A particle in an octomino

A B · ·
· C D E
F G H ·

A to H are unit squares. Bound the lowest eigenvalue λ of the continuum −∇² in the lettered region, with ψ = 0 on its walls. Where is the coarse lower bound's slack?

Bounds are rounded outwards (lower ones down, upper ones up). Gaps come from the printed bounds.

Enlarging the region lowers λ, so the enclosing 4×3 box gives λ ≥ π²(1/16 + 1/9) ≥ 1.713. Rounding it into a disc of the same area 8 also lowers it (Faber–Krahn), so λ ≥ 2.4048²π/8 ≥ 2.271. Along a wall-to-wall chord of length ℓ, the kinetic energy is at least π²/ℓ² per unit probability. Summed over the axis-parallel chords through a point, 1/ℓ² is 1/9 + 1/9 = 2/9 in C and G; 1/9 + 1/4 = 13/36 in B, D and H; 1/9 + 1 = 10/9 in E and F; 1/4 + 1 = 5/4 in A. So λ ≥ 2π²/9 ≥ 2.193.

The inscribed 2×2 rectangle CDGH gives λ ≤ π²/2 ≤ 4.935. A better trial state mixes the normalized ground states of four rectangles, each extended by zero: u₁ on CDGH (2×2, level 4.935), u₂ on BCG (1×3, level 10.97), u₃ on CDE (3×1, level 10.97) and u₄ on FGH (3×1, level 10.97). Where they overlap, (∫uᵢuⱼ, ∫∇uᵢ·∇uⱼ) is (0.486, 1.74) for u₁u₂, u₁u₃ and u₁u₄; (0.256, 0.563) for u₂u₃ and u₂u₄. These are rounded to the safe side, and ψ = 10u₁ + u₂ + u₃ + u₄ has ∫ψ² ≥ 133.184 and ∫|∇ψ|² ≤ 633.062, so λ ≤ 4.754.

Hersch's method gives each shared edge its own number p, and adds p∫ψ² over that edge to the energy on one side and −p∫ψ² on the other, which changes nothing in total. Each square then separates into intervals with these Robin coefficients at their ends (∞ at walls), and λ is at least the lowest square's level. The table gives each interval's two coefficients and its ground state, with rounded constants and coordinates measured within the square, and adds up the exact levels, each rounded down.

square | x ends: ground state | y ends: ground state | level ≥
A | (∞, −2.4): sinh(2.36x) | (∞, ∞): sin(πy) | −5.56 + 9.86 = 4.30
B | (2.4, ∞): sin(2.36(1−x)) | (−1.5, ∞): sinh(1.29(1−y)) | 5.58 − 1.66 = 3.92
C | (∞, 0.4): sin(1.79x) | (−0.2, 1.5): sin(0.829(1−y) + 0.50) | 3.20 + 0.68 = 3.88
D | (−0.4, 2.4): sin(0.783(1−x) + 0.32) | (0.5, ∞): sin(1.84(1−y)) | 0.61 + 3.37 = 3.98
E | (−2.4, ∞): sinh(2.36(1−x)) | (∞, ∞): sin(πy) | −5.56 + 9.86 = 4.30
F | (∞, −2.4): sinh(2.36x) | (∞, ∞): sin(πy) | −5.56 + 9.86 = 4.30
G | (2.4, −0.1): sin(1.06x + 0.42) | (∞, 0.2): sin(1.69y) | 1.12 + 2.85 = 3.97
H | (0.1, ∞): sin(1.63(1−x)) | (∞, −0.5): sin(1.17y) | 2.66 + 1.35 = 4.01

Hence λ ≥ 3.88, set by C. Subdividing tightens this. Each row below uses the optimal p on its grid for the lower bound, and Rayleigh–Ritz with piecewise biquadratic functions for the upper one. Graded parts grow as 1:3:5:… from both ends.

parts per side | numbers p | functions | lower | upper | gap/upper | time
1 | 8 | 17 | 3.97 | 4.41 | 10% | 7 ms
2 equal | 48 | 97 | 4.10 | 4.34 | 5.5% | 10 ms
4 equal | 224 | 449 | 4.20 | 4.31 | 2.6% | 30 ms
8 equal | 960 | 1921 | 4.254 | 4.302 | 1.1% | 90 ms
8 graded | 960 | 1921 | 4.274 | 4.298 | 0.56% | 0.1 s
16 graded | 3968 | 7937 | 4.2901 | 4.2967 | 0.15% | 0.5 s

The certificate's 3.88 closes 79% of the gap between Faber–Krahn's 2.271 and the upper bound 4.2967.

With undivided squares, the best p makes all 8 levels equal, and their Lagrange multipliers act as probabilities. On the best trial state the 8 inequalities have a total slack of 4.2967 − 3.97 ≈ 0.33. The shares, uncertified, are:

square | multiplier | trial probability | slack
C | 28.3% | 27.2% | 35.5%
D | 26.0% | 25.8% | 21.0%
G | 22.4% | 24.3% | 21.6%
H | 17.6% | 20.0% | 4.5%
B | 3.0% | 1.2% | 11.1%
E | 1.1% | 0.7% | 2.8%
F | 1.1% | 0.7% | 3.0%
A | 0.5% | 0.1% | 0.5%